Raising a lower bound a few operators at a time: 4 electrons in 4 orbitals of 1,4-cyclohexadiene with its C6–H13 and C6–H14 bonds stretched to 2.25 Å

1,4-cyclohexadiene (C₆H₈, SMILES C1=CCC=CC1, with its heavy atoms numbered from the left), with its C6–H13 and C6–H14 bonds stretched from 1.10 to 2.25 Å. We keep 4 electrons in 4 delocalized RHF/6-31G orbitals, named by their main parts, and freeze the other 40. Filled in the mean field: 1 = σ(C6–H13) + σ(C6–H14), 2 = σ(C6–H13) − σ(C6–H14). Empty: 3 = σ*(H13–C6–H14), 4 = σ*(C6–H14).

Let a_p and b_p remove an up and a down electron from orbital p, and E_pq = a_p†a_q + b_p†b_q. Then H = Σ h_pq E_pq + ½ Σ (pq|rs) (E_pq E_rs − δ_qr E_ps) is defined by these rounded integrals, with h_pq = h_qp and (pq|rs) = (qp|rs) = (rs|pq). Any others are set to zero. That can drop small repulsion integrals, apart from their mean field, which we add to h. With that and the rounding, this H is only a model of the active space. Energies are in millihartree.
h11 = −1360, h22 = −1187, h33 = −1156, h44 = −1081, h13 = 151, h14 = −10, h23 = 5, h24 = 96, h34 = −5
(11|11) = 399, (11|22) = 323, (11|33) = 386, (11|44) = 374, (22|22) = 319, (22|33) = 335, (22|44) = 321, (33|33) = 402, (33|44) = 369, (44|44) = 450
(12|12) = 87, (13|13) = 128, (14|14) = 36, (23|23) = 93, (24|24) = 85, (34|34) = 65
(11|13) = −85, (11|14) = 5, (11|23) = −2, (11|24) = −41, (22|13) = 4, (22|24) = 4, (33|12) = 10, (33|13) = −49, (33|14) = 6, (33|23) = 9, (33|24) = −13, (33|34) = 7, (44|12) = −7, (44|13) = −93, (44|14) = 4, (44|23) = −11, (44|24) = −89, (44|34) = −3
(12|13) = 2, (12|14) = 17, (12|23) = 73, (12|24) = −4, (12|34) = 71, (13|14) = −5, (13|23) = 9, (13|24) = 87, (14|23) = 45, (14|24) = −7, (14|34) = 12, (23|34) = 60, (24|34) = −7

E₀ is the lowest energy of this finite-basis H for N↑ = 2 up and N↓ = 2 down electrons. Write u_p = a_p†a_p and d_p = b_p†b_p for the occupations. ⟨H⟩ is linear in the moments, the expectation values of normal-ordered products, which make up the reduced density matrices (RDMs). As H is real, we can take the state to be real, so that a product and its adjoint have the same moment. We also average every state over exchanging up and down, so that ⟨d1⟩ = ⟨u1⟩ and so on. Minimizing ⟨H⟩ over all values of the moments that meet a chosen set of necessary conditions is a semidefinite program, and gives a lower bound (the variational 2-RDM method, or bootstrap).

The N-representability conditions that we impose are:
- Sum rules: ⟨(N↑ − 2)X⟩ = ⟨(N↓ − 2)X⟩ = 0, where X is 1, a_p†a_q or b_p†b_q.
- Products of occupations have the moments of some probability distribution over determinants. Any other moment has the box bounds ±0.5.
- The square O†O has ⟨O†O⟩ ≥ 0 for every real combination O of the operators in a chosen basis, so that their moment matrix ⟨A†B⟩ is positive semidefinite. It has a block for each way of changing N↑ and N↓, up to exchanging them: a†a (with b†b and 1), a†b, aa, ba, a†a†, a†b†, a and a†. Complete blocks give the P (pair), Q (hole pair) and G (particle–hole) conditions.

This H is small enough to diagonalize, so we do that first. To make a trial state, we take the main kets of the exact lowest state, and optimize and round their amplitudes. This trial state, which we don't normalize, gives an upper bound. In its kets, pq creates the singlet pair a_p†b_q† + a_q†b_p†, and pp creates a_p†b_p†.
ψ = 100|11 22⟩ − 23|11 33⟩ − 22|22 33⟩ − 14|11 44⟩ + 14|12 34⟩ + 9|33 44⟩ − 6|11 24⟩ − 6|22 44⟩ − 3|13 44⟩ + 3|24 33⟩ + 2|12 33⟩ − 2|13 24⟩
Its energy is U ≈ −3365.102, and its correlation energy, counted from its first ket, is 107. The orbitals hold 1.82, 1.78, 0.26 and 0.13 electrons, each rounded separately. By the gap we mean U minus the lower bound, and by a gain or loss a rise or fall of the lower bound. We also solve with complete blocks beforehand, and use that bound and E₀ to judge our progress and decide when to stop.

We start with an empty basis. The bound is then −6784.

At each step we look for single operators or small groups that would rule out the current minimizer, and shortlist them, mainly by cheap estimates that use ψ. We try each candidate by solving again, and keep the one that raises the bound most per operator. Those that we show or work through are picked afterwards: the winner, and a sample that favours large gains and violations. Choices are made before rounding, and ties or very near ties are broken arbitrarily. Gains, losses and computed bounds follow from the rounded gaps, so a very small gain or loss shows as zero. Moments, matrix entries, weights and other diagnostics are each rounded from unrounded values, so they can disagree in the last digits, or show as zero when small. Numbers are computed in floating point unless they are called proved. Proved bounds are rounded outwards, and the windows between them come from the printed numbers, as do percentages. By the minimizer we mean the optimal moments, taken near their analytic centre if they aren't unique.

Step 1. The gap is 3419. We try 22 candidates, and show 7.
The off-diagonal moments that lower the minimizer's energy most, relative to ψ, are ⟨u4a1†a3⟩ = 0.5 (0.00 in ψ; coefficient −420 in ⟨H⟩, counting every term with this moment), ⟨d4a1†a3⟩ = 0.5 (0.01 in ψ; coefficient −372 in ⟨H⟩), ⟨a1†b4†b2a3⟩ = −0.5 (0.01 in ψ; coefficient 348 in ⟨H⟩) and ⟨d4a2†a4⟩ = 0.5 (0.01 in ψ; coefficient −356 in ⟨H⟩).
Gains from some candidates: a2†a4 and b1†b3 → 174; a1†b2 and a3†b4 → 174; b3a1, b4a2, b1a3 and b2a4 → 445; b3a2, b2a3, b4a3 and b1a4 → 565; a1†b2†, a2†b1†, a2†b3† and a3†b2† → 536; a1†b2† and a3†b2† → 210; a1†b4† and a3†b2† → 174.
A larger group can help where its members can't. So when progress is slow, we may also add many of a block's operators at once, and repeatedly drop those that the certificate needs least. Of the groups along the way that are small enough for one step (never over 14) and keep over 15% of the gain that the pruning starts with, we take the one that gains most per operator. Blocks that are hardly violated or lack fewer than four operators are left out. A dash means that the operators added gain too little to be worth pruning, or that pruning left no such group.
block | lowest eigenvalue if complete | missing operators | gain from all | group left by pruning | its gain | per operator
a†a | −5.7 | 33 | 3396 | 1, a1†a2, a1†a3, a2†a3, a2†a4, a3†a4, b1†b2, b1†b3, b2†b1, d2, b2†b3, b3†b1, b3†b2, b4†b2 | 2240 | 160
a†b | −2.8 | 16 | 2578 | a1†b1, a1†b2, a1†b3, a1†b4, a2†b1, a2†b2, a2†b3, a2†b4, a3†b2, a3†b3, a3†b4, a4†b4 | 2241 | 187
aa | −1.1 | 6 | 312 | – | – | –
ba | −3.4 | 16 | 2829 | b1a1, b2a1, b3a1, b1a2, b2a2, b3a2, b1a3, b2a3, b3a3, b1a4, b2a4, b3a4, b4a4 | 2583 | 199
a†a† | −1.1 | 6 | 312 | – | – | –
a†b† | −4.1 | 16 | 2897 | a1†b1†, a1†b2†, a1†b3†, a2†b2†, a2†b3†, a3†b1†, a3†b2†, a3†b3†, a3†b4†, a4†b1†, a4†b2†, a4†b3†, a4†b4† | 2591 | 199
a | −0.51 | 4 | 32 | – | – | –
a† | −0.39 | 4 | 33 | – | – | –
We keep a1†b1†, a1†b2†, a1†b3†, a2†b2†, a2†b3†, a3†b1†, a3†b2†, a3†b3†, a3†b4†, a4†b1†, a4†b2†, a4†b3† and a4†b4†.

In tables, O combines the new operators, and perhaps some already in the basis, so that its square has a negative average at the minimizer.

Steps 2 to 4, showing only what we keep:
step | gap | add | O | ⟨O†O⟩ | in ψ | gain
2 | 828 | a2†b4† | a2†b4† + a4†b2† − 0.7 a4†b4† | −1.4 | 0.44 | 149
3 | 679 | a2†b1† | a2†b1† + a4†b1† | −1.1 | 0.11 | 116
4 | 563 | a1†b4† | a1†b4† + a4†b1† | −0.81 | 0.10 | 41

The dual solution is a certificate: it writes ⟨H⟩ as the bound plus nonnegative terms, such as weighted squares. A term's slack is its value in ψ, so the slacks add up to the gap and show where the bound, or ψ, falls short. In a tight certificate, an operator's square can therefore have a large weight only if the operator nearly annihilates ψ. A certificate's split into squares isn't unique, so squares that we quote in different places can come from different splits.

Step 5. The gap is 522. We try 22 candidates, and show 9.
Terms with most slack, taking at most one from each block: 168(0.5 + ⟨a1†a2†a4a3⟩) has 81; 144(0.5 + ⟨u2a1†a3⟩) has 73; the square of a3†b4† + a4†b3† + 0.86 a2†b3† + 0.86 a3†b2† + … with weight 42 has 67.
(a) The minimizer has ⟨u3a1†a4⟩ = −0.5 (0.00 in ψ; coefficient 24 in ⟨H⟩), ⟨u4a1†a3⟩ = 0.45 (0.00 in ψ; coefficient −420 in ⟨H⟩), ⟨u1a3†a4⟩ = −0.46 (0.00 in ψ; coefficient 20 in ⟨H⟩), ⟨u1u3⟩ = 0.23, ⟨u1u4⟩ = 0 and ⟨u3u4⟩ = 0.01. For O = a4a1 − a4a3 + 0.9 a3a1,
⟨O†O⟩ = ⟨u1u4⟩ + ⟨u3u4⟩ + 0.81⟨u1u3⟩ − 2⟨u4a1†a3⟩ + 1.8⟨u1a3†a4⟩ + 1.8⟨u3a1†a4⟩ = 0.00 + 0.01 + 0.19 − 0.90 − 0.83 − 0.90 = −2.43, against 0.11 in ψ.
Adding a3a1, a4a1 and a4a3 would constrain ⟨u3a1†a4⟩, whose box-bound term has slack 4. They gain 73.
(b) The minimizer has ⟨a1†a4†a3a2⟩ = 0.5 (−0.05 in ψ; coefficient −64 in ⟨H⟩), ⟨u3a2†a4⟩ = 0.31 (0.00 in ψ; coefficient −292 in ⟨H⟩) and ⟨u2u3⟩ = 0.03. For O = a4a1 − 0.9 a3a2 − 0.9 a4a3,
⟨O†O⟩ = ⟨u1u4⟩ + 0.81⟨u2u3⟩ + 0.81⟨u3u4⟩ − 1.8⟨a1†a4†a3a2⟩ − 1.8⟨u4a1†a3⟩ − 1.62⟨u3a2†a4⟩ = 0.00 + 0.02 + 0.01 − 0.90 − 0.81 − 0.50 = −2.18, against 0.18 in ψ.
Adding a4a1, a3a2 and a4a3 would constrain ⟨a1†a4†a3a2⟩, whose box-bound term has slack 35. They gain 110.
Gains from other candidates: a1†a3 and a2†a4 → 30; a1†a3, a2†a4 and a3†a1 → 77; b1†b3 and b2†b4 → 30; a3†b4 and a4†b3 → 51; b3a3 and b4a4 → 51; a1†a2† and a2†a3† → 60; a1†a2†, a2†a3† and a2†a4† → 73.
We keep a4a1, a3a2 and a4a3. The new certificate has a3a2 in the square of a4a1 − 0.94 a4a3 − 0.37 a3a2, with weight 86, and its cross terms with a3a2 supply all of the coefficient −64 of ⟨a1†a4†a3a2⟩ in ⟨H⟩.

Step 6. The gap is 412. We try 22 candidates, and show 10.
(a) The minimizer has ⟨a1†a2†a4a3⟩ = −0.5 (−0.02 in ψ; coefficient 168 in ⟨H⟩), ⟨u1u2⟩ = 0.70 and ⟨u3u4⟩ = 0.01. For O = a4a3 + 0.5 a2a1,
⟨O†O⟩ = ⟨u3u4⟩ + 0.25⟨u1u2⟩ + ⟨a1†a2†a4a3⟩ = 0.01 + 0.18 − 0.50 = −0.31, against 0.20 in ψ.
Adding a2a1 would constrain ⟨a1†a2†a4a3⟩, whose box-bound term has slack 81. It gains 55.
(b) The minimizer has ⟨a3†b3†b4a4⟩ = −0.5 (0.04 in ψ; coefficient 130 in ⟨H⟩), ⟨u3⟩ = 0.29, ⟨u4⟩ = 0.02 and ⟨u3d4⟩ = 0.02. For O = a3†b4 − 0.8 a4†b3,
⟨O†O⟩ = [⟨u4⟩ − ⟨u3d4⟩] + 0.64[⟨u3⟩ − ⟨u3d4⟩] + 1.6⟨a3†b3†b4a4⟩ = 0.00 + 0.17 − 0.80 = −0.63, against 0.14 in ψ.
Adding a3†b4 and a4†b3 would constrain ⟨a3†b3†b4a4⟩, whose box-bound term has slack 64. They gain 54.
Gains from other candidates: a1†a4 and a2†a3 → 41; a2†a1 and a3†a4 → 41; a4†a3 and b3†b4 → 45; a2†b4, a3†b3 and a4†b4 → 79; a3a1 → 14; a4a2 → 11; b3a3 and b4a4 → 53; a1†a3† and a2†a4† → 41.
We keep a2a1. The new certificate has a2a1 in the square of a4a3 + 0.47 a2a1 + 0.35 a4a1 − 0.1 a3a2, with weight 179, and its cross terms with a2a1 supply all of the coefficient 168 of ⟨a1†a2†a4a3⟩ in ⟨H⟩.

Step 7. The gap is 357. We try 22 candidates, and show 8.
Terms with most slack: the square of a3†b4† + a4†b3† + 0.78 a2†b3† + 0.78 a3†b2† + … with weight 52 has 74; 107(0.5 + ⟨a3†b3†b4a4⟩) has 58.
Off the diagonal, the energy is lowered most by ⟨a2†b4†b3a3⟩ = −0.30 (0.01 in ψ; coefficient 240 in ⟨H⟩), ⟨a1†a3⟩ = −0.11 (0.01 in ψ; coefficient 604 in ⟨H⟩), ⟨a3†b3†b4a4⟩ = −0.5 (0.04 in ψ; coefficient 130 in ⟨H⟩) and ⟨a3†b4†b3a4⟩ = −0.5 (0.04 in ψ; coefficient 130 in ⟨H⟩).
The minimizer has ⟨a3†b3†b4a4⟩ = −0.5 (0.04 in ψ; coefficient 130 in ⟨H⟩), ⟨u3⟩ = 0.20, ⟨u4⟩ = 0.14 and ⟨u3u4⟩ = 0.10. For O = b3†b4 + 0.9 a4†a3,
⟨O†O⟩ = [⟨u4⟩ − ⟨u3u4⟩] + 0.81[⟨u3⟩ − ⟨u3u4⟩] + 1.8⟨a3†b3†b4a4⟩ = 0.04 + 0.08 − 0.90 = −0.78, against 0.22 in ψ.
Adding a4†a3 and b3†b4 gains 48.
Other candidates:
add | O | ⟨O†O⟩ | in ψ | gain
a2†a1, a3†a4 | a3†a4 + 0.9 a2†a1 | −0.79 | 0.080 | 44
a3†a4, b1†b2, b4†b3 | b4†b3 + 0.8 a3†a4 + 0.8 b1†b2 | −1.6 | 0.16 | 108
a3†a4, b4†b3 | a3†a4 + 0.9 b4†b3 | −0.79 | 0.22 | 48
a3†b4, a4†b3 | a3†b4 − 0.9 a4†b3 | −0.74 | 0.16 | 45
a3a1 | a3a1 + a3a2 | −0.91 | 0.11 | 13
a4a2 | a3a2 − a4a2 | −1.0 | 0.08 | 14
a1†a3†, a2†a4† | a1†a3† + 0.9 a2†a4† | −0.86 | 0.007 | 51
We keep a3†a4, b1†b2 and b4†b3.

Step 8. The gap is 248.9. We try 37 candidates, and show 7.
Slack in each block or other part of the certificate, leaving out any that rounds to zero: box bounds 46, determinants 5, a†a 10, aa 30, a†b† 158.
Terms with most slack: the square of a2†b4† + a4†b2† − 0.99 a4†b4† + 0.7 a3†b3† + … with weight 40 has 57; 56(0.5 + ⟨a3†b4†b3a4⟩) has 30.
Off the diagonal, the energy is lowered most by ⟨a1†a3⟩ = −0.14 (0.01 in ψ; coefficient 604 in ⟨H⟩), ⟨d4a2†a4⟩ = 0.24 (0.01 in ψ; coefficient −356 in ⟨H⟩) and ⟨a3†b4†b3a4⟩ = −0.5 (0.04 in ψ; coefficient 130 in ⟨H⟩).
The minimizer has ⟨a3†b4†b3a4⟩ = −0.5 (0.04 in ψ; coefficient 130 in ⟨H⟩), ⟨u3⟩ = 0.24, ⟨u4⟩ = 0.10, ⟨u3d3⟩ = 0.21 and ⟨u4d4⟩ = 0. For O = a3†b3 − 0.9 a4†b4,
⟨O†O⟩ = [⟨u3⟩ − ⟨u3d3⟩] + 0.81[⟨u4⟩ − ⟨u4d4⟩] + 1.8⟨a3†b4†b3a4⟩ = 0.03 + 0.08 − 0.90 = −0.79, against 0.14 in ψ.
Adding a3†b3 and a4†b4 gains 24.8.
Other candidates:
add | O | ⟨O†O⟩ | in ψ | gain
a4†a3 | a4†a3 + b4†b3 | −0.66 | 0.31 | 28.5
b1†b3 | b1†b3 − b4†b3 | −0.70 | 0.19 | 3.2
b1†b4 | a3†a4 + 0.8 b1†b4 | −0.17 | 0.093 | 2.6
b3†b4 | a3†a4 + b3†b4 | −0.94 | 0.19 | 31.3
a3a1 | a3a1 + 0.8 a4a1 − 0.7 a4a3 | −1.3 | 0.10 | 13.9
b4a3, b3a4 | b4a3 + b3a4 | −0.80 | 0.16 | 24.5
We keep b3†b4, which moves an electron from σ*(C6–H14) to σ*(H13–C6–H14). The new certificate has b3†b4 in the square of a3†a4 + 0.84 b1†b2 + 0.5 b4†b3 + 0.27 b3†b4, with weight 124, and its cross terms with b3†b4 supply 66 of the coefficient 130 of ⟨a3†b4†b3a4⟩ in ⟨H⟩.

Step 9. The gap is 217.6. We try 37 candidates, and show 9.
(a) The minimizer has ⟨d4a3†a4⟩ = 0.43 (0.00 in ψ; coefficient −12 in ⟨H⟩), ⟨u4⟩ = 0.11 and ⟨u3u4⟩ = 0.06. For O = a3†a4 − 0.9 d4,
⟨O†O⟩ = [⟨u4⟩ − ⟨u3u4⟩] + 0.81⟨u4⟩ − 1.8⟨d4a3†a4⟩ = 0.05 + 0.09 − 0.77 = −0.63, against 0.11 in ψ.
Adding d4 gains 14.8.
(b) The minimizer has ⟨a2†b4†b3a3⟩ = −0.19 (0.01 in ψ; coefficient 240 in ⟨H⟩), ⟨u3⟩ = 0.26 and ⟨u2u3⟩ = 0.07. For O = a3†a4 + 0.7 b2†b3,
⟨O†O⟩ = [⟨u4⟩ − ⟨u3u4⟩] + 0.49[⟨u3⟩ − ⟨u2u3⟩] + 1.4⟨a2†b4†b3a3⟩ = 0.050 + 0.093 − 0.266 = −0.123, against 0.11 in ψ.
Adding b2†b3 gains 9.3.
(c) For O = b3†b4 − 0.9 u4,
⟨O†O⟩ = [⟨u4⟩ − ⟨u3u4⟩] + 0.81⟨u4⟩ − 1.8⟨d4a3†a4⟩ = 0.05 + 0.09 − 0.77 = −0.63, against 0.11 in ψ.
Adding u4 gains 15.5.
Gains from other candidates: u1 → 5.6; b4†b2 → 2.9; a3a1 → 12.5; a4a2 → 14.0; b4a3 and b4a4 → 14.4; a1†a3† and a1†a4† → 9.1.
We keep u4, which counts the up electrons in σ*(C6–H14). The new certificate has u4 in the square of a3†a4 + 0.89 b1†b2 + 0.52 b4†b3 − 0.18 u4 + …, with weight 112.

Step 10. The gap is 202.1. We try 35 candidates, and show 11.
(a) The minimizer has ⟨u4a1†a2⟩ = 0.48 (0.00 in ψ; coefficient 0 in ⟨H⟩), ⟨u1u4⟩ = 0.02 and ⟨u2u4⟩ = 0.04. For O = a4a1 − a4a2,
⟨O†O⟩ = ⟨u1u4⟩ + ⟨u2u4⟩ − 2⟨u4a1†a2⟩ = 0.02 + 0.04 − 0.96 = −0.90, against 0.059 in ψ.
Adding a4a2 gains 12.8.
(b) The minimizer has ⟨u1a3†a4⟩ = −0.5 (0.00 in ψ; coefficient 20 in ⟨H⟩) and ⟨u1u3⟩ = 0.12. For O = a4a1 + 0.9 a3a1,
⟨O†O⟩ = ⟨u1u4⟩ + 0.81⟨u1u3⟩ + 1.8⟨u1a3†a4⟩ = 0.02 + 0.10 − 0.90 = −0.78, against 0.093 in ψ.
Adding a3a1 gains 9.2.
(c) The minimizer has ⟨d4a2†a4⟩ = 0.29 (0.01 in ψ; coefficient −356 in ⟨H⟩), ⟨u3⟩ = 0.25, ⟨u4⟩ = 0.12, ⟨u2d4⟩ = 0.07, ⟨u3d3⟩ = 0.16, ⟨u4d4⟩ = 0, ⟨a2†b3†b4a3⟩ = −0.13 and ⟨a3†b4†b3a4⟩ = −0.02. For O = a2†b4 + 0.8 a4†b4 − 0.5 a3†b3,
⟨O†O⟩ = [⟨u4⟩ − ⟨u2d4⟩] + 0.64[⟨u4⟩ − ⟨u4d4⟩] + 0.25[⟨u3⟩ − ⟨u3d3⟩] − 1.6⟨d4a2†a4⟩ + ⟨a2†b3†b4a3⟩ + 0.8⟨a3†b4†b3a4⟩ = 0.05 + 0.08 + 0.02 − 0.46 − 0.13 − 0.02 = −0.46, against 0.079 in ψ.
Adding a2†b4, a3†b3 and a4†b4 gains 25.1.
Gains from other candidates: u1 and u2 → 9.6; a1†a2 → 2.3; a3†a1 → 3.2; b2†b1 → 1.1; d2 → 5.6; b3†b1 → 2.1; d4 → 2.0; a1†a3† and a1†a4† → 7.5.
We keep a4a2. Since a4a2 takes an electron from the nearly empty σ*(C6–H14), it nearly annihilates ψ, and its square averages to only 0.019 there. The new certificate has a4a2 in the square of a3a2 − 0.98 a4a2 − 0.4 a2a1 + 0.2 a4a1, with weight 10.

Step 11. The gap is 189.3. We try 34 candidates, and show 5.
Gains from some candidates: b2†b3 → 6.6; b2†b3 and b2†b4 → 13.5; a2†b4 and a4†b4 → 6.8; a3a1 → 2.3; b2a4 and b4a4 → 9.8.
We again try pruning whole blocks.
block | lowest eigenvalue if complete | missing operators | gain from all | group left by pruning | its gain | per operator
a†a | −1.1 | 28 | 181.5 | a1†a3, a2†a3, a2†a4, b1†b3, b3†b1, b4†b2 | 77.1 | 12.9
a†b | −0.54 | 16 | 67.9 | a2†b4, a3†b3, a4†b4 | 27.2 | 9.1
ba | −0.64 | 16 | 72.5 | b1a1, b2a1, b2a2, b3a2, b4a2, b3a3, b4a3, b2a4, b3a4, b4a4 | 63.1 | 6.3
a†a† | −0.32 | 6 | 2.3 | – | – | –
a | −0.18 | 4 | 1.0 | – | – | –
We keep a1†a3, a2†a3, a2†a4, b1†b3, b3†b1 and b4†b2.

Step 12. The gap is 112.2. We try 29 candidates, and show 11.
Terms with most slack: the square of a2†b4† + a4†b2† − 0.91 a4†b4† − 0.41 a1†b3† + … with weight 31 has 25; the square of u4 − 0.92 a1†a3 − 0.7 b1†b3 − 0.66 a2†a4 + … with weight 77 has 19; the square of a4a3 + 0.5 a4a1 + 0.49 a2a1 − 0.24 a3a2 + … with weight 84 has 16.
(a) The minimizer has ⟨u1a3†a4⟩ = −0.072 (0.00 in ψ; coefficient 20 in ⟨H⟩), ⟨u1a2†a4⟩ = −0.174 (−0.04 in ψ; coefficient −232 in ⟨H⟩), ⟨u1u2⟩ = 0.66, ⟨u1u3⟩ = 0.11, ⟨u1u4⟩ = 0.065 and ⟨u1a2†a3⟩ = −0.05. For O = a4a1 + 0.6 a3a1 + 0.3 a2a1,
⟨O†O⟩ = ⟨u1u4⟩ + 0.36⟨u1u3⟩ + 0.09⟨u1u2⟩ + 1.2⟨u1a3†a4⟩ + 0.6⟨u1a2†a4⟩ + 0.36⟨u1a2†a3⟩ = 0.065 + 0.040 + 0.059 − 0.086 − 0.104 − 0.018 = −0.044, against 0.11 in ψ.
Adding a3a1 gains 0.8.
(b) The minimizer has ⟨d4a2†a4⟩ = 0.15 (0.01 in ψ; coefficient −356 in ⟨H⟩) and ⟨u4a1†a3⟩ = 0.05 (0.00 in ψ; coefficient −420 in ⟨H⟩). For A = a1†a3, B = u4, C = b4†b2 and D = 1,
⟨A†A⟩ = ⟨u3⟩ − ⟨u1u3⟩ = 0.138
⟨A†B⟩ = ⟨u4a1†a3⟩ = 0.048, ⟨B†B⟩ = ⟨u4⟩ = 0.145
⟨A†C⟩ = ⟨a1†b2†b4a3⟩ = −0.134, ⟨B†C⟩ = ⟨d4a2†a4⟩ = 0.145, ⟨C†C⟩ = ⟨u2⟩ − ⟨u2u4⟩ = 0.75
⟨A†D⟩ = ⟨a1†a3⟩ = −0.148, ⟨B†D⟩ = ⟨u4⟩ = 0.145, ⟨C†D⟩ = ⟨a2†a4⟩ = −0.115, ⟨D†D⟩ = 1
So O = A − B + 0.4C + 0.3D has ⟨O†O⟩ = −0.030, against 0.20 in ψ.
Adding the constant gains 21.6.
Gains from other candidates: a1†a4 → 11.9; a1†a4 and b4†b1 → 23.6; u2 → 16.8; a4†a3 and b1†b4 → 11.5; b1†b4 → 1.6; d2 → 20.6; d3 → 8.1; b4†b1 → 12.7; b3a1, b1a3 and b4a4 → 12.8.
We keep the constant.

Step 13. The gap is 90.6. We try 28 candidates, and show 10.
Slack by part: determinants 8, a†a 33, aa 10, a†b† 40.
(a) The minimizer has ⟨a1†b3†b4a4⟩ = −0.19 (−0.01 in ψ; coefficient 48 in ⟨H⟩), ⟨d4a2†a4⟩ = 0.12 (0.01 in ψ; coefficient −356 in ⟨H⟩), ⟨u1d3⟩ = 0.13, ⟨u2d4⟩ = 0.12, ⟨u4d4⟩ = 0 and ⟨a1†b3†b2a4⟩ = −0.02. For O = b4a4 + 0.6 b3a1 − 0.4 b2a4,
⟨O†O⟩ = ⟨u4d4⟩ + 0.36⟨u1d3⟩ + 0.16⟨u2d4⟩ + 1.2⟨a1†b3†b4a4⟩ − 0.8⟨d4a2†a4⟩ − 0.48⟨a1†b3†b2a4⟩ = 0.00 + 0.05 + 0.02 − 0.23 − 0.10 + 0.01 = −0.25, against 0.039 in ψ.
Adding b3a1, b2a4 and b4a4 gains 10.0.
(b) The minimizer has ⟨a1†a2†a4a3⟩ = −0.21 (−0.02 in ψ; coefficient 168 in ⟨H⟩) and ⟨d4a2†a4⟩ = 0.12 (0.01 in ψ; coefficient −356 in ⟨H⟩). For A = b2†b4, B = a1†a3, C = u4 and D = b3†b1,
⟨A†A⟩ = ⟨u4⟩ − ⟨u2u4⟩ = 0.11
⟨A†B⟩ = ⟨a1†b4†b2a3⟩ = −0.045, ⟨B†B⟩ = ⟨u3⟩ − ⟨u1u3⟩ = 0.14
⟨A†C⟩ = ⟨d4a2†a4⟩ = 0.118, ⟨B†C⟩ = ⟨u4a1†a3⟩ = 0.05, ⟨C†C⟩ = ⟨u4⟩ = 0.12
⟨A†D⟩ = ⟨a1†a2†a4a3⟩ = −0.21, ⟨B†D⟩ = ⟨a1†b1†b3a3⟩ = −0.20, ⟨C†D⟩ = ⟨d4a1†a3⟩ = −0.05, ⟨D†D⟩ = ⟨u1⟩ − ⟨u1u3⟩ = 0.77
So O = A + 0.7B − 0.7C + 0.4D has ⟨O†O⟩ = −0.17, against 0.12 in ψ.
Adding b2†b4 gains 20.0.
Gains from other candidates: a1†a4 → 7.3; a2†a1 → 0.7; u2 → 0.4; a3†a2 → 2.6; a4†a1 → 0.6; d2 → 1.1; a3a1 → 0.2; b3a1, b1a3 and b4a4 → 10.3.
We keep b2†b4.

Step 14. The gap is 70.6. We try 27 candidates, and show 7.
Terms with most slack: the square of a1†a3 − 0.89 u4 + 0.74 b2†b4 + 0.72 a2†a4 + … with weight 96 has 21; the square of a2†b2† + 0.73 a1†b1† − 0.67 a2†b3† − 0.67 a3†b2† + … with weight 66 has 8; the square of a4a3 + 0.24 a2a1 + 0.23 a3a2 + 0.15 a4a1 + … with weight 116 has 5.
Off the diagonal, the energy is lowered most by ⟨a2†a4⟩ = −0.16 (−0.04 in ψ; coefficient 384 in ⟨H⟩), ⟨a1†a2†a4a3⟩ = −0.16 (−0.02 in ψ; coefficient 168 in ⟨H⟩) and ⟨u4a1†a3⟩ = 0.05 (0.00 in ψ; coefficient −420 in ⟨H⟩).
add | O | ⟨O†O⟩ | in ψ | gain
a1†a4 | a1†a4 + 0.9 b3†b4 | −0.22 | 0.093 | 6.8
a3†a1 | a2†a4 + 0.7 b2†b4 + 0.3 a3†a1 + 0.3 b3†b1 + 0.2 b4†b2 + 0.3 | −0.048 | 0.12 | 9.0
a4†a3 | b3†b4 + 0.9 b1†b2 + 0.8 a4†a3 | −0.12 | 0.12 | 2.8
b1†b4 | b1†b4 + 0.9 a3†a4 | −0.22 | 0.093 | 4.0
b3†b2 | a2†a3 + 0.9 b3†b4 + 0.4 b3†b2 | −0.13 | 0.089 | 8.6
a1†b3, a4†b2, a4†b4 | a1†b3 − 0.9 a4†b4 − 0.4 a4†b2 | −0.36 | 0.12 | 3.7
a3a1 | a4a2 + 0.3 a3a1 + 0.05 a2a1 | −0.0046 | 0.0064 | 0.1
We keep a3†a1. The new certificate has a3†a1 in the square of a2†a4 − 0.98 u4 + 0.81 a1†a3 + 0.3 a3†a1 + …, with weight 91, and its cross terms with a3†a1 supply 54 of the coefficient 168 of ⟨a1†a2†a4a3⟩ in ⟨H⟩.

Step 15. The gap is 61.6. We try 26 candidates, and show 8.
(a) The minimizer has ⟨a1†b4†b3a4⟩ = −0.13 (0.01 in ψ; coefficient 48 in ⟨H⟩), ⟨a1†b3†b4a4⟩ = −0.13 (−0.01 in ψ; coefficient 48 in ⟨H⟩), ⟨u1u4⟩ = 0.09 (0.04 in ψ), ⟨u3⟩ = 0.14, ⟨u4⟩ = 0.13 and ⟨u3u4⟩ = 0.02. For O = a1†a4 + 0.6 b3†b4 + 0.5 b4†b3,
⟨O†O⟩ = [⟨u4⟩ − ⟨u1u4⟩] + 0.36[⟨u4⟩ − ⟨u3u4⟩] + 0.25[⟨u3⟩ − ⟨u3u4⟩] + 1.2⟨a1†b4†b3a4⟩ + ⟨a1†b3†b4a4⟩ = 0.040 + 0.040 + 0.030 − 0.156 − 0.130 = −0.176, against 0.085 in ψ.
Adding a1†a4 gains 5.8.
(b) The minimizer has ⟨a1†a3†a4a2⟩ = −0.045 (−0.033 in ψ; coefficient 104 in ⟨H⟩), ⟨u1u3⟩ = 0.058 and ⟨u2u4⟩ = 0.017. For O = a4a2 + 0.6 a3a1,
⟨O†O⟩ = ⟨u2u4⟩ + 0.36⟨u1u3⟩ + 1.2⟨a1†a3†a4a2⟩ = 0.0170 + 0.0209 − 0.0540 = −0.0161, against 0.0006 in ψ.
Adding a3a1 gains 0.3.
Gains from other candidates: a1†a4 and b3†b2 → 16.7; a2†a1 → 0.9; d2 → 0.2; b3†b2 → 9.7; b4†b1 → 4.7; b3a1 and b4a4 → 4.2.
We keep b3†b2. To see why a2†a3 and b3†b2 go together, note that a2†a3|11 33⟩ = b3†b2|11 22⟩. These kets have amplitudes −23 and 100 in ψ, so they cancel in a2†a3 + 0.23 b3†b2. Its square averages to 0.024 in ψ, against 0.067 for a2†a3 alone. The new certificate has b3†b2 in the square of a2†a3 + 0.96 b3†b4 + 0.71 b1†b2 + 0.31 b3†b2 + …, with weight 73, and its cross terms with b3†b2 supply 45 of the coefficient 186 of ⟨a2†b2†b3a3⟩ in ⟨H⟩.

Step 16. The gap is 51.9. We try 26 candidates, and show 12.
Slack by part: determinants 4, a†a 27, aa 1, a†b† 20.
Terms with most slack: the square of u4 − 0.88 a2†a4 − 0.74 b2†b4 − 0.72 a1†a3 + … with weight 98 has 14; the square of a2†b2† + 0.82 a1†b1† + 0.58 a1†b3† + 0.58 a3†b1† + … with weight 74 has 7.
(a) The minimizer has ⟨a2†b4†b3a3⟩ = −0.05 (0.01 in ψ; coefficient 240 in ⟨H⟩) and ⟨a1†b3†b4a2⟩ = −0.09 (−0.04 in ψ; coefficient 284 in ⟨H⟩). For A = a2†a3, B = b3†b4, C = a2†a1 and D = b3†b2,
⟨A†A⟩ = ⟨u3⟩ − ⟨u2u3⟩ = 0.072
⟨A†B⟩ = ⟨a2†b4†b3a3⟩ = −0.0488, ⟨B†B⟩ = ⟨u4⟩ − ⟨u3u4⟩ = 0.114
⟨A†C⟩ = ⟨a1†a3⟩ − ⟨u2a1†a3⟩ = 0.004, ⟨B†C⟩ = ⟨a1†b3†b4a2⟩ = −0.089, ⟨C†C⟩ = ⟨u1⟩ − ⟨u1u2⟩ = 0.147
⟨A†D⟩ = ⟨a2†b2†b3a3⟩ = −0.134, ⟨B†D⟩ = ⟨a2†a4⟩ − ⟨u3a2†a4⟩ = −0.090, ⟨C†D⟩ = ⟨a1†b3†b2a2⟩ = 0.031, ⟨D†D⟩ = ⟨u2⟩ − ⟨u2u3⟩ = 0.75
So O = A + 0.9B + 0.5C + 0.3D has ⟨O†O⟩ = −0.015, against 0.066 in ψ.
Adding a2†a1 gains 2.5.
(b) The minimizer has ⟨a1†b4†b3a4⟩ = −0.134 (0.01 in ψ; coefficient 48 in ⟨H⟩), ⟨u4⟩ = 0.126, ⟨u1u4⟩ = 0.09 and ⟨u3u4⟩ = 0.01. For O = b1†b4 + 0.8 a3†a4,
⟨O†O⟩ = [⟨u4⟩ − ⟨u1u4⟩] + 0.64[⟨u4⟩ − ⟨u3u4⟩] + 1.6⟨a1†b4†b3a4⟩ = 0.036 + 0.074 − 0.214 = −0.104, against 0.081 in ψ.
Adding b1†b4 gains 3.0.
(c) The minimizer has ⟨a1†a3†a4a2⟩ = −0.065 (−0.033 in ψ; coefficient 104 in ⟨H⟩), ⟨u1u3⟩ = 0.060 and ⟨u2u4⟩ = 0.027. For O = a4a2 + 0.8 a3a1,
⟨O†O⟩ = ⟨u2u4⟩ + 0.64⟨u1u3⟩ + 1.6⟨a1†a3†a4a2⟩ = 0.027 + 0.038 − 0.104 = −0.039, against 0.0040 in ψ.
Adding a3a1 gains 0.7.
Gains from other candidates: u1 → 1.6; a1†a4 → 7.0; u2 → 0.4; a4†a1 → 1.2; b2†b1 → 5.8; d2 → 0.2; d3 → 5.4; a1†b3, a4†b2 and a4†b4 → 2.0; b3a1 and b4a4 → 2.3.
We keep a1†a4. Note that a1†a4|12 34⟩ = −b3†b2|11 22⟩. These kets have amplitudes 14 and 100 in ψ, so they cancel in a1†a4 + 0.14 b3†b2. Its square averages to 0.0088 in ψ, against 0.027 for a1†a4 alone. The new certificate has a1†a4 in the square of a1†a4 + 0.68 b1†b2 + 0.48 b4†b3 + 0.37 b3†b4 + 0.19 b3†b2 + …, with weight 54, and its cross terms with a1†a4 supply 40 of the coefficient 48 of ⟨a1†b4†b3a4⟩ in ⟨H⟩.

Step 17. The gap is 44.9. We try 23 candidates, and show 11.
(a) The minimizer has ⟨d4a2†a4⟩ = 0.080 (0.01 in ψ; coefficient −356 in ⟨H⟩), ⟨u4d4⟩ = 0 (0.027 in ψ) and ⟨u2d4⟩ = 0.09. For O = b4a4 − 0.6 b2a4,
⟨O†O⟩ = ⟨u4d4⟩ + 0.36⟨u2d4⟩ − 1.2⟨d4a2†a4⟩ = 0.000 + 0.032 − 0.096 = −0.064, against 0.021 in ψ.
Adding b2a4 and b4a4 gains 2.4.
(b) The minimizer has ⟨d3a2†a3⟩ = −0.07 (0.00 in ψ; coefficient 36 in ⟨H⟩) and ⟨u3d4⟩ = 0.12 (0.04 in ψ). For A = a2†a3, B = d3, C = u4 and D = b3†b2,
⟨A†A⟩ = ⟨u3⟩ − ⟨u2u3⟩ = 0.089
⟨A†B⟩ = ⟨d3a2†a3⟩ = −0.075, ⟨B†B⟩ = ⟨u3⟩ = 0.165
⟨A†C⟩ = ⟨u4a2†a3⟩ = −0.007, ⟨B†C⟩ = ⟨u3d4⟩ = 0.118, ⟨C†C⟩ = ⟨u4⟩ = 0.133
⟨A†D⟩ = ⟨a2†b2†b3a3⟩ = −0.146, ⟨B†D⟩ = ⟨a2†a3⟩ = −0.045, ⟨C†D⟩ = ⟨d4a2†a3⟩ = 0.055, ⟨D†D⟩ = ⟨u2⟩ − ⟨u2u3⟩ = 0.75
So O = A + B − 0.8C + 0.3D has ⟨O†O⟩ = −0.062, against 0.13 in ψ.
Adding d3 gains 6.5.
Gains from other candidates: u3 → 2.5; a4†a2 → 6.5; a4†a3 → 4.4; d1 → 1.8; b2†b1 → 6.3; d2 → 0.2; b2†b3 → 3.3; d4 → 5.2; a3a1 → 0.2.
We keep d3, which counts the down electrons in σ*(H13–C6–H14).

Steps 18 and 19, showing only what we keep:
step | gap | add | O | ⟨O†O⟩ | in ψ | gain
18 | 38.4 | a4†a3, b2†b1, b2†b3 | a3†a4 + 0.8 b1†b2 + 0.6 a4†a3 + 0.6 b2†b1 + 0.6 b2†b3 | −0.19 | 0.049 | 18.5
19 | 19.94 | a4†a2 | a1†a3 + b1†b3 + 0.25 a3†a1 + 0.25 b3†b1 + 0.2 a4†a2 + 0.2 b4†b2 | −0.0086 | 0.023 | 4.37

With 42 operators added, the bound is −3380.67 and the gap is 15.57. We stop here to keep the program small.

Gains from completing one block: a†a → 7.74; a†b → 2.68; aa → 0.03; ba → 5.21; a†a† → 0.03.
Completing every block, which gives all of P, Q and G, would leave a gap of 3.62. Adding the T1 and T2 conditions as well, ⟨O†O + OO†⟩ ≥ 0 for every cubic O, would leave 0.549.

To see which of the first 18 choices still matter, we take each out of the final basis in turn:
operators | gain when added | loss if removed now
a1†b1†, a1†b2†, a1†b3†, a2†b2†, a2†b3†, a3†b1†, a3†b2†, a3†b3†, a3†b4†, a4†b1†, a4†b2†, a4†b3†, a4†b4† | 2591 | 587
a2†b4† | 149 | 3.96
a2†b1† | 116 | 97.7
a1†b4† | 41 | 36.2
a4a1, a3a2, a4a3 | 110 | 0.00
a2a1 | 55 | 0.00
a3†a4, b1†b2, b4†b3 | 108 | 76.7
b3†b4 | 31.3 | 25.2
u4 | 15.5 | 47.3
a4a2 | 12.8 | 0.00
a1†a3, a2†a3, a2†a4, b1†b3, b3†b1, b4†b2 | 77.1 | 110.4
1 | 21.6 | 3.86
b2†b4 | 20.0 | 21.7
a3†a1 | 9.0 | 7.41
b3†b2 | 9.7 | 18.9
a1†a4 | 7.0 | 14.7
d3 | 6.5 | 5.63
a4†a3, b2†b1, b2†b3 | 18.5 | 19.1

The sum-of-squares certificate for the conditions that we chose, rounded to rational numbers and verified in exact arithmetic, proves E₀ ≥ −3380.67. These are some of its main squares:
weight | operator | slack
160 | a1†b1† + 0.54 a2†b2† + 0.39 a3†b3† + 0.22 a4†b4† + … | 1.6
137 | b2†b4 − 0.72 u4 + 0.52 b1†b3 + 0.4 a2†a4 + … | 2.9
115 | a1†b2† + 0.75 a2†b1† + 0.48 a3†b2† + 0.34 a2†b3† + … | 0.7
96 | a2†b2† + 0.49 a1†b3† + 0.49 a3†b1† + 0.41 a2†b4† + … | 0.4
95 | a2†a3 + 0.93 b1†b2 + 0.79 b3†b4 + 0.71 b2†b1 + … | 4.7
87 | a1†a3 + 0.47 a2†a4 + 0.39 b1†b3 + 0.34 b3†b1 + … | 1.5
Note that a1†b1†|22 33⟩ = a3†b3†|11 22⟩. These kets have amplitudes −22 and 100 in ψ, so they cancel in a1†b1† + 0.22 a3†b3†. Its square averages to 0.0063 in ψ, against 0.050 for a1†b1† alone.

With the trial state, we have proved −3380.67 ≤ E₀ ≤ −3365.10, a window of 15.57, or 15% of ψ's correlation energy. Our earlier diagonalization gave E₀ ≈ −3365.65, so the lower bound is off by 15.02 and the upper by 0.55.